The ground-state spin of Mn₄Ni₂ as a 6-site fragment of the face-centred cubic lattice

Sites 1, 3, 4, 6 are Mn²⁺ (s = 5/2); sites 2, 5 are Ni²⁺ (s = 1). H = Σ J Sᵢ·Sⱼ over 9 bonds (model values, cm⁻¹):
J = 8 on 1–2, 1–5, 2–3, 2–6, 3–5, 5–6
J = 4 on 2–5
J = 3 on 1–4, 3–6
Without diagonalizing, which total spin from 0 to 12 has the least energy E(S)? M is the total Sᶻ.

Bounds are rounded outwards (lower ones down, upper ones up). Differences and the percentage come from the printed bounds.

Lieb–Mattis fails on the loop 1–2–5–1, with its 3 antiferromagnetic bonds. A best collinear state turns 2, 4, 5 down and frustrates 2–5, 3–6, for an energy −161.5 + 2×22.75 = −116 and |M| = 3.

S(A) sums the spins on the sites A, and a ⊗ b → c gives the sizes of two spins and of their sum. In a coupled state Sᵢ acts as gᵢS(A) (projection theorem), with g = 1 at first. Joining A to B adds the energy K times the product S(A)·S(B), where K = Σ J gᵢgⱼ over the bonds between them:
  Align S(1,3,6) to 15/2: g = 1/3, inner bonds 3×6.25 = 18.75.
  Align S(2,4,5) to 9/2: g = 2/9 for s = 1 and 5/9 for s = 5/2, inner bonds 4×1 = 4.
  S(1,3,6) with S(2,4,5), 15/2 ⊗ 9/2 → 3: product (12 − 63.75 − 24.75)/2 = −38.25, K = 6×8×(2/9)×(1/3) + 3×(1/3)×(5/9) = 37/9, energy −157.25.
So min E ≤ 18.75 + 4 − 157.25 = −134.5, with S = 3. A matrix-product state certifies E(3) ≤ −135.52. Any sector with a lower bound above that is out.

Split H − 9M into solvable pieces, whose minima add up to a lower bound. M′ is a piece's own M:
  3 S₁·S₄ − 9M′ is least at 5/2 ⊗ 5/2 → 2: 3×(−5.75) − 9×2 = −35.25
  2 S₁·S(2,5) is least at 5/2 ⊗ 2 → 1/2: 2×(−7) = −14
  0.5 S(1,2,5)² is least at spin 1/2: 0.5×0.75 = 0.375
  1.5 S(2,3,5,6)² − 9M′ is least at spin 2: 1.5×6 − 9×2 = −9
  5 S(2,5)·S(1,3,6) is least at 2 ⊗ 15/2 → 11/2: 5×(−17) = −85
Bonds in several pieces get their full J: 5 + 2 + 1 = 8 on 1–2; 5 + 3 = 8 on 2–3; 3 + 1 = 4 on 2–5. The pieces' fields total 9 on every site. Subtract the squares' s(s+1) terms, 38.625. The sum is −35.25 − 14 + 0.375 − 9 − 85 − 38.625 = −181.5, so at M = S, E(S) ≥ −181.5 + 9S. That reaches −135.52 at S ≈ 5.11, and excludes S ≥ 6.

A moment bound minimizes ⟨H⟩ requiring only ⟨O†O⟩ ≥ 0 for spin polynomials O of a given degree (at degree 3, scalars and vectors on connected sites), and that S² acts as S(S+1) in the moments used. Optimality adds two facts about a sector's lowest state: ⟨[H, Sᵢ·Sⱼ×Sₖ]⟩ = 0, and ⟨[O, [H, O]]⟩ ≥ 0 for O = Σ c Sᵢ·Sⱼ. Certified bounds on E(S) (costs are for S = 3), with a dash where one wasn't run:
S | multiplets | degree 1 (8 moments, <0.1 s) ≥ | degree 2 (57, <0.1 s) ≥ | + optimality (57, <0.1 s) ≥ | + degree 3 (168, 0.2 s) ≥ | trial ≤
0 | 42 | −163.44 | −124.53 | – | – | –
1 | 117 | −180.44 | −131.10 | – | – | –
2 | 171 | −189.08 | −134.81 | −134.79 | −134.75 | −134.74
3 | 198 | −191.35 | −135.60 | −135.57 | −135.53 | −135.52
4 | 198 | −186.50 | −131.56 | −131.46 | −131.36 | −131.34
5 | 175 | −180.08 | −125.99 | – | – | –
The spins not listed are already excluded.

Degree 1 removes none; degree 2 removes S = 0, 1, 2, 4 and 5. E(3) is enclosed to 0.01 cm⁻¹ (0.0074% of 135.52). So the ground state has S = 3, as the collinear state suggests. The lowest level of another spin lies between −134.75 + 135.52 = 0.77 and −134.74 + 135.53 = 0.79 cm⁻¹ higher.

Uncertified mean ⟨Sᶻᵢ⟩ at M = S = 3 in the last relaxation (trial state in brackets): 1.94 (1.94) on {1}, −0.75 (−0.75) on {2,5}, 2.19 (2.19) on {3,6}, −1.82 (−1.82) on {4}.